BeN⁹⁺ at a bond length of 0.25: a two-sided bound from Temple's inequality, with a James–Coolidge function

Electrons 1 and 2 move around two fixed nuclei on the z axis: A, of charge 7, at z = −0.125, and B, of charge 4, at z = 0.125. Electron 1's distances from them are a₁ and b₁, electron 2's are a₂ and b₂, u is the distance between the electrons, and ∇ acts on the coordinates of both. E is the ground-state energy. In atomic units, without the constant Coulomb energy between A and B,
  H = −∇²/2 + V, with V = −7/a₁ − 7/a₂ − 4/b₁ − 4/b₂ + 1/u.
The task is to bound E from both sides, without a basis set. Proved bounds are rounded outwards at each step, starting from unrounded values, and the window comes from the printed bounds.

Use the prolate spheroidal coordinates λ₁ = (a₁ + b₁)/0.25 and μ₁ = (a₁ − b₁)/0.25, let p₁ = λ₁² − μ₁², and likewise for electron 2, so that V = 1/u − 88λ₁/p₁ − 88λ₂/p₂ + 24μ₁/p₁ + 24μ₂/p₂. The ground state is unique and positive, so it is a function of λ₁, μ₁, λ₂, μ₂ and u that is symmetric in 1 and 2. With Δ = ∇²,
  |∇λ₁|² = 64(λ₁² − 1)/p₁, |∇μ₁|² = 64(1 − μ₁²)/p₁, |∇u|² = 2, Δλ₁ = 128λ₁/p₁, Δμ₁ = −128μ₁/p₁, Δu = 4/u,
  ∇λ₁·∇u = (λ₁(p₁ − λ₂² − μ₂² + 64u²) + 2λ₂μ₁μ₂)/(2up₁),
  ∇μ₁·∇u = −(μ₁(−p₁ − λ₂² − μ₂² + 64u²) + 2λ₁λ₂μ₂)/(2up₁),
and likewise with 1 and 2 exchanged. The other products of gradients are 0.

Let E₁ be the next level among states of this form. On these states (H − E)(H − E₁) ≥ 0, as no level lies between. For a trial state with mean ⟨H⟩ < E₁ and variance σ² = ⟨H²⟩ − ⟨H⟩², that gives
  ⟨H⟩ − σ²/(E₁ − ⟨H⟩) ≤ E ≤ ⟨H⟩ (Temple's inequality).
E₁ may be replaced by a proved lower bound that is still above ⟨H⟩, but not by a variational estimate, which is too high. So first bound E₁ from below.

Leaving out the repulsion can only lower each level, and leaves sums of two orbital energies. The two orbitals have opposite angular momenta about the axis, and a larger angular momentum costs more. The lowest such state of this form is 1σ², and every other is at least as high as 1σ2σ or 1π².

To bound the orbital energies from below, let T = (k² − ∇²)/2 for one electron, and let −U be its attraction to the nuclei. By the Birman–Schwinger principle, it has as many levels below −k²/2 as kT⁻¹U has eigenvalues above k. For one nucleus of charge Z, that operator's eigenvalues are Z/n, and its eigenfunctions are the Sturmians of shell n, which are hydrogen-like orbitals that all have the exponent k. Keep the shells n ≤ N on each nucleus, and raise its other eigenvalues to Z/(N + 1). The result is the constant 11/(N + 1) plus an operator of finite rank, whose eigenvalues come from the Sturmians' overlaps, such as (1 + kR) exp(−kR) for two 1s Sturmians a distance R apart. Solving for k, separately for each parity in x and y, gives these lower bounds:
  orbital | N = 1 | N = 2 | N = 3
  1σ | −44.03 | −41.84 | −41.36
  2σ | −22.67 | −19.02 | −18.35
  1π | −15.14 | −14.10 | −13.99
Those for N = 3 were verified in interval arithmetic. They give −59.71 for 1σ2σ and −27.98 for 1π², which proves E₁ ≥ −59.71.

Now take ψ = P exp(−S), with P a polynomial and S = α(λ₁ + λ₂) + β(μ₁ + μ₂). Then
  Hψ = (WP + ∇S·∇P − ΔP/2) exp(−S), with W = V + ΔS/2 − |∇S|²/2.
If every term of P has a factor 1 + u/2 or u², the pole 1/u cancels. The variance is the mean square of Hψ/ψ − ⟨H⟩, the deviation of the local energy. The tables of regions show where that is large, but do not steer the search. Each round screens the unused terms in a fixed list of 46, with rough integrals and exponents. It shortlists the three that look best and, at random, up to three that look poorer, optimizes these more accurately, and keeps whichever gives the least σ². From round 4 on, it also keeps the runner-up, not counting near-ties, if that cuts σ² by a further 12% or so. For each state that is kept, P is optimized again after S is rounded. These rounds are only computed, and the last state is then treated rigorously.

Start with S = 1.06(λ₁ + λ₂) + 0.62(μ₁ + μ₂) and P = 1 + u/2.
Then ⟨H⟩ ≈ −76.76 and σ² ≈ 80. Temple's correction is about 80/17 ≈ 4.7.

Round 1. Of five regions, which may overlap, these have the largest shares of the variance:
  region | probability | share of σ² | mean deviation there
  u < 0.2 | 27% | 29% | 1
  an electron within 0.05 of a nucleus | 8% | 58% | −8
  μ₁μ₂ < −0.4 | 7% | 35% | −12
With the parameters that minimize σ² for each shortlisted term:
  term | its coefficient | ⟨H⟩ | σ²
  u²(λ₁²μ₁ + λ₂²μ₂) | no gain (meaning under about 1%)
  μ₁μ₂(1 + u/2) | no gain
  (1 + u/2)(μ₁² + μ₂²) | 0.20 | −77.36 | 5.38
  (1 + u/2)(λ₁μ₂² + λ₂μ₁²) | 0.076 | −77.31 | 22.8
  (1 + u/2)(λ₁μ₁² + λ₂μ₂²) | 0.16 | −77.22 | 22.7
Keep (1 + u/2)(μ₁² + μ₂²). Rounded, S = 1.05(λ₁ + λ₂) + 0.41(μ₁ + μ₂) and P = (1 + u/2)(1 + 0.2(μ₁² + μ₂²)).
Then ⟨H⟩ ≈ −77.36 and σ² ≈ 5.4. Temple's correction is about 5.4/18 ≈ 0.30.

Round 2. Of five regions, which may overlap, these have the largest shares of the variance:
  region | probability | share of σ² | mean deviation there
  u < 0.2 | 25% | 42% | −1.6
  an electron within 0.05 of a nucleus | 8% | 24% | 0.2
  an electron over 0.3 from both nuclei | 23% | 22% | 0.9
With the parameters that minimize σ² for each shortlisted term:
  term | its coefficient | ⟨H⟩ | σ²
  u²(λ₁ + λ₂) | −0.070 | −77.39 | 3.96
  (1 + u/2)(μ₁³ + μ₂³) | 0.028 | −77.37 | 3.90
  u²(λ₁²μ₂ + λ₂²μ₁) | no gain
  (1 + u/2)(λ₁ + λ₂) | no gain
  u² | −0.50 | −77.40 | 3.13
Keep u². Rounded, S = 1.03(λ₁ + λ₂) + 0.41(μ₁ + μ₂) and P = (1 + u/2)(1 + 0.2(μ₁² + μ₂²)) − 0.5u².
Then ⟨H⟩ ≈ −77.39 and σ² ≈ 3.2. Temple's correction is about 3.2/18 ≈ 0.18.

Round 3. Of five regions, which may overlap, these have the largest shares of the variance:
  region | probability | share of σ² | mean deviation there
  u < 0.2 | 26% | 35% | −0.6
  an electron within 0.05 of a nucleus | 8% | 35% | −0.6
  μ₁μ₂ < −0.4 | 9% | 20% | −0.7
With the parameters that minimize σ² for each shortlisted term:
  term | its coefficient | ⟨H⟩ | σ²
  u²(μ₁³ + μ₂³) | 0.15 | −77.40 | 2.33
  μ₁μ₂u³ | −0.19 | −77.40 | 3.06
  u²(λ₁μ₁² + λ₂μ₂²) | −0.022 | −77.40 | 3.10
  (1 + u/2)(μ₁³ + μ₂³) | 0.026 | −77.40 | 1.81
  u³(μ₁³ + μ₂³) | 0.19 | −77.40 | 2.76
  (1 + u/2)(λ₁²λ₂ + λ₁λ₂²) | no gain
Keep (1 + u/2)(μ₁³ + μ₂³). Rounded, S = 1.034(λ₁ + λ₂) + 0.439(μ₁ + μ₂) and P = (1 + u/2)(1 + 0.21(μ₁² + μ₂²) + 0.03(μ₁³ + μ₂³)) − 0.5u².
Then ⟨H⟩ ≈ −77.40 and σ² ≈ 1.9. Temple's correction is about 1.9/18 ≈ 0.11.

Round 4. Of five regions, which may overlap, these have the largest shares of the variance:
  region | probability | share of σ² | mean deviation there
  u < 0.2 | 26% | 41% | −0.3
  an electron within 0.05 of a nucleus | 8% | 36% | 0.4
  μ₁μ₂ > 0.4 | 17% | 35% | 0.3
With the parameters that minimize σ² for each shortlisted term:
  term | its coefficient | ⟨H⟩ | σ²
  (1 + u/2)(λ₁μ₁² + λ₂μ₂²) | −0.010 | −77.40 | 1.75
  u³ | 0.32 | −77.40 | 1.68
  u²(λ₁ + λ₂) | 0.020 | −77.40 | 1.78
  (1 + u/2)(μ₁²μ₂ + μ₁μ₂²) | −0.0097 | −77.40 | 1.70
  u²(λ₁²μ₂ + λ₂²μ₁) | no gain
  μ₁μ₂u² | −0.17 | −77.40 | 1.65
Keep μ₁μ₂u². Rounded, S = 1.034(λ₁ + λ₂) + 0.44(μ₁ + μ₂) and P = (1 + u/2)(1 + 0.2(μ₁² + μ₂²) + 0.025(μ₁³ + μ₂³)) − 0.5u² − 0.2μ₁μ₂u².
Then ⟨H⟩ ≈ −77.40 and σ² ≈ 1.7. Temple's correction is about 1.7/18 ≈ 0.094.

Round 5. Of five regions, which may overlap, these have the largest shares of the variance:
  region | probability | share of σ² | mean deviation there
  u < 0.2 | 26% | 41% | −0.3
  an electron within 0.05 of a nucleus | 8% | 40% | −0.2
  μ₁μ₂ > 0.4 | 16% | 34% | within ±0.05
With the parameters that minimize σ² for each shortlisted term:
  term | its coefficient | ⟨H⟩ | σ²
  u²(μ₁² + μ₂²) | −0.10 | −77.40 | 1.47
  u³(μ₁³ + μ₂³) | 0.062 | −77.40 | 1.61
  λ₁λ₂u² | 0.0055 | −77.40 | 1.63
  (1 + u/2)(μ₁²μ₂ + μ₁μ₂²) | −0.011 | −77.40 | 1.50
  u³ | 0.23 | −77.40 | 1.59
  u²(λ₁μ₂² + λ₂μ₁²) | −0.021 | −77.40 | 1.53
Keep u²(μ₁² + μ₂²). Rounded, S = 1.03(λ₁ + λ₂) + 0.44(μ₁ + μ₂) and P = (1 + u/2)(1 + 0.21(μ₁² + μ₂²) + 0.026(μ₁³ + μ₂³)) − 0.5u² − 0.2μ₁μ₂u² − 0.1u²(μ₁² + μ₂²).
Then ⟨H⟩ ≈ −77.40 and σ² ≈ 1.5. Temple's correction is about 1.5/18 ≈ 0.083.

Round 6. With the parameters that minimize σ² for each shortlisted term:
  term | its coefficient | ⟨H⟩ | σ²
  μ₁μ₂u³ | 0.26 | −77.40 | 1.45
  (1 + u/2)(μ₁²μ₂ + μ₁μ₂²) | −0.0091 | −77.40 | 1.37
  (1 + u/2)(μ₁ + μ₂) | 0.029 | −77.40 | 1.43
Two more, within 2% of the best, are left out of the table.
Keep (1 + u/2)(μ₁²μ₂ + μ₁μ₂²). Rounded, S = 1.033(λ₁ + λ₂) + 0.438(μ₁ + μ₂) and P = (1 + u/2)(1 + 0.21(μ₁² + μ₂²) + 0.025(μ₁³ + μ₂³) − 0.009(μ₁²μ₂ + μ₁μ₂²)) − 0.47u² − 0.2μ₁μ₂u² − 0.09u²(μ₁² + μ₂²).
Then ⟨H⟩ ≈ −77.40 and σ² ≈ 1.4. Temple's correction is about 1.4/18 ≈ 0.078.

Round 7. Of five regions, which may overlap, these have the largest shares of the variance:
  region | probability | share of σ² | mean deviation there
  u < 0.2 | 26% | 42% | −0.2
  an electron within 0.05 of a nucleus | 8% | 34% | 0.5
  μ₁μ₂ > 0.4 | 17% | 28% | 0.6
With the parameters that minimize σ² for each shortlisted term:
  term | its coefficient | ⟨H⟩ | σ²
  λ₁λ₂u² | no gain
  (1 + u/2)(λ₁μ₂ + λ₂μ₁) | −0.0065 | −77.40 | 1.29
  (1 + u/2)(λ₁² + λ₂²) | −0.0025 | −77.40 | 1.32
  (1 + u/2)(λ₁²λ₂ + λ₁λ₂²) | no gain
  u²(λ₁ + λ₂) | no gain
One more, within 2% of the best, is left out of the table.
Keep (1 + u/2)(λ₁μ₂ + λ₂μ₁). Rounded, S = 1.035(λ₁ + λ₂) + 0.425(μ₁ + μ₂) and P = (1 + u/2)(1 + 0.21(μ₁² + μ₂²) + 0.023(μ₁³ + μ₂³) − 0.01(μ₁²μ₂ + μ₁μ₂²) − 0.006(λ₁μ₂ + λ₂μ₁)) − 0.45u² − 0.3μ₁μ₂u² − 0.11u²(μ₁² + μ₂²).
Then ⟨H⟩ ≈ −77.40 and σ² ≈ 1.3. Temple's correction is about 1.3/18 ≈ 0.072.
In one more round, the best shortlisted term cuts σ² by less than 4%, so stop here.

For the last state kept, Neumann's expansion of 1/u reduces the integrals to one dimension, where they were enclosed in interval arithmetic. One term of (Hψ)² has a factor 1/u², which that expansion can't treat. It is the square of a vector's component along the line between the electrons, and where they are close it was bounded by the whole vector's square, which adds a little to the variance. The result is ⟨H⟩ ≈ −77.40254 and σ² ≤ 1.34. Temple's correction is at most 1.34/17.6 ≤ 0.0762, which proves −77.4788 ≤ E ≤ −77.4025, a window of 0.076.